Do 3pσ and 3dπ cross in FHe¹⁰⁺?

An electron in ℝ³ has H = −½Δ − 9/r_A − 2/r_B in atomic units, with A and B fixed R apart. In ξ = (r_A+r_B)/R and η = (r_B−r_A)/R, the level 3pσ has axial angular momentum m = 0, one node in ξ and one node in η, and 3dπ has m = 1, no node in ξ and one node in η (the names are those of the united atom). Are their energies E(R) ever equal?

Bounds are rounded outwards (lower ones down, upper ones up). The column "apart by at least" and the percentage come from the printed bounds.

3pσ starts from charge 11's 3p as −121/18 − (484/45)R². 2sσ and 3pσ never cross, so at large R they end at −81/8 (n = 2 on A) and −9/2 (n = 3 on A), 3pσ with parabolic numbers n₁ = 1, n₂ = 1. There it is about −9/2 − 2/R.
3dπ starts from charge 11's 3d as −121/18 − 0.7683R². 2pπ and 3dπ never cross, so at large R they end at −81/8 (n = 2 on A) and −9/2 (n = 3 on A), 3dπ with parabolic numbers n₁ = 0, n₂ = 1. There it is about −9/2 − 2/R − 1/R².
These series put 3pσ lower at small R and 3dπ lower at large R.

With E = −2p²/R², 2r_Ar_B(H−E) is the sum of X = −∂(ξ²−1)∂ + m²/(ξ²−1) + p²(ξ²−1) − 11Rξ on ξ > 1 and Y = −∂(1−η²)∂ + m²/(1−η²) + p²(1−η²) − 7Rη on |η| < 1. 3pσ pairs X's second eigenvalue α with Y's second β, and 3dπ the lowest with the second. As α + β grows with p and vanishes at the level, a level is above a trial energy exactly when its α + β > 0 there. On Laguerre and Legendre series, X and Y are diagonal plus a sum of squares. Dropping the squares beyond a cut gives exact floors under α and β, and zeroing the coefficients beyond it gives ceilings.
At R = 0.4 and p = 0.74, 3pσ has α ≤ −2.88 and β ≤ 2.76, so α + β ≤ −0.12; 3dπ has α ≥ −6.35 and β ≥ 6.40, so α + β ≥ 0.05. So 3pσ < −2(0.74/0.4)² < 3dπ.
At R = 0.7 and p = 1.28, 3pσ has α ≥ −3.6 and β ≥ 3.7, so α + β ≥ 0.1; 3dπ has α ≤ −7.29 and β ≤ 7.22, so α + β ≤ −0.07. So 3dπ < −2(1.28/0.7)² < 3pσ.
Hence they cross between 0.4 and 0.7. At 0.7, cuts at N Laguerre and L Legendre terms give:
N | L | 3dπ | 3pσ | apart by at least | time
3 | 3 | [−7.79, −6.67] | [−7.34, −6.36] | overlap | 5 ms
3 | 5 | [−6.752, −6.746] | [−6.552, −6.535] | 0.194 | 5 ms
3 | 7 | [−6.747, −6.746] | [−6.537, −6.536] | 0.209 | 6 ms

Bisecting [0.4, 0.7], with cuts that enclose each level to 1/30 of their difference before rounding:
R | 3pσ | 3dπ | lower | N, L (each the larger of the two levels')
0.5 | [−6.868, −6.867] | [−6.799, −6.797] | 3pσ | 3, 6
0.6 | [−6.702, −6.701] | [−6.785, −6.782] | 3dπ | 3, 6
0.55 | [−6.7858, −6.7856] | [−6.7926, −6.7925] | 3dπ | 4, 6
0.52 | [−6.836, −6.835] | [−6.798, −6.795] | 3pσ | 3, 6
0.54 | [−6.8024, −6.8022] | [−6.7940, −6.7939] | 3pσ | 4, 6
0.545 | [−6.79397, −6.79394] | [−6.79329, −6.79327] | 3pσ | 4, 7
0.548 | [−6.7890, −6.7889] | [−6.7929, −6.7928] | 3dπ | 4, 7
0.546 | [−6.79231, −6.79227] | [−6.79315, −6.79313] | 3dπ | 4, 7
A crossing lies in [0.545, 0.546], a range of 0.18%. The product RE falls as R grows, by the virial theorem, so the energy there is between 0.546×(−6.7923)/0.545 ≥ −6.805 and 0.545×(−6.7939)/0.546 ≤ −6.781, using long cuts for 3pσ's floor at 0.546 and its ceiling at 0.545.

There, uncertified, 3pσ has kinetic energy 5.88, ⟨ξ⟩ = 2.27 and ⟨η⟩ = −0.15 in its eigenfunctions of X and Y, and 3dπ has 6.72, 2.69 and −0.06, so the slopes differ by 0.84/0.545 ≈ 1.5.

Since RE falls, on a stretch [x, y] the difference 3pσ − 3dπ is at least (y × 3pσ's floor at y − x × 3dπ's ceiling at x)/y:
on [1.402, 1.5], (1.402×6.16 − 1.5×5.69)/1.5 ≥ 0.0675;
on [1.308, 1.402], (1.308×6.24 − 1.402×5.76)/1.402 ≥ 0.0616;
on [1.22, 1.308], (1.22×6.33 − 1.308×5.83)/1.308 ≥ 0.0741;
on [1.138, 1.22], (1.138×6.4 − 1.22×5.9)/1.22 ≥ 0.0698;
on [1.064, 1.138], (1.064×6.47 − 1.138×5.98)/1.138 ≥ 0.0692;
on [0.998, 1.064], (0.998×6.53 − 1.064×6.06)/1.064 ≥ 0.0649;
on [0.94, 0.998], (0.94×6.58 − 0.998×6.13)/0.998 ≥ 0.0675;
on [0.7, 0.703], (0.7×6.74 − 0.703×6.54)/0.703 ≥ 0.171.
With 7 more such stretches, not shown, that excludes a crossing from 0.7 to 1.5.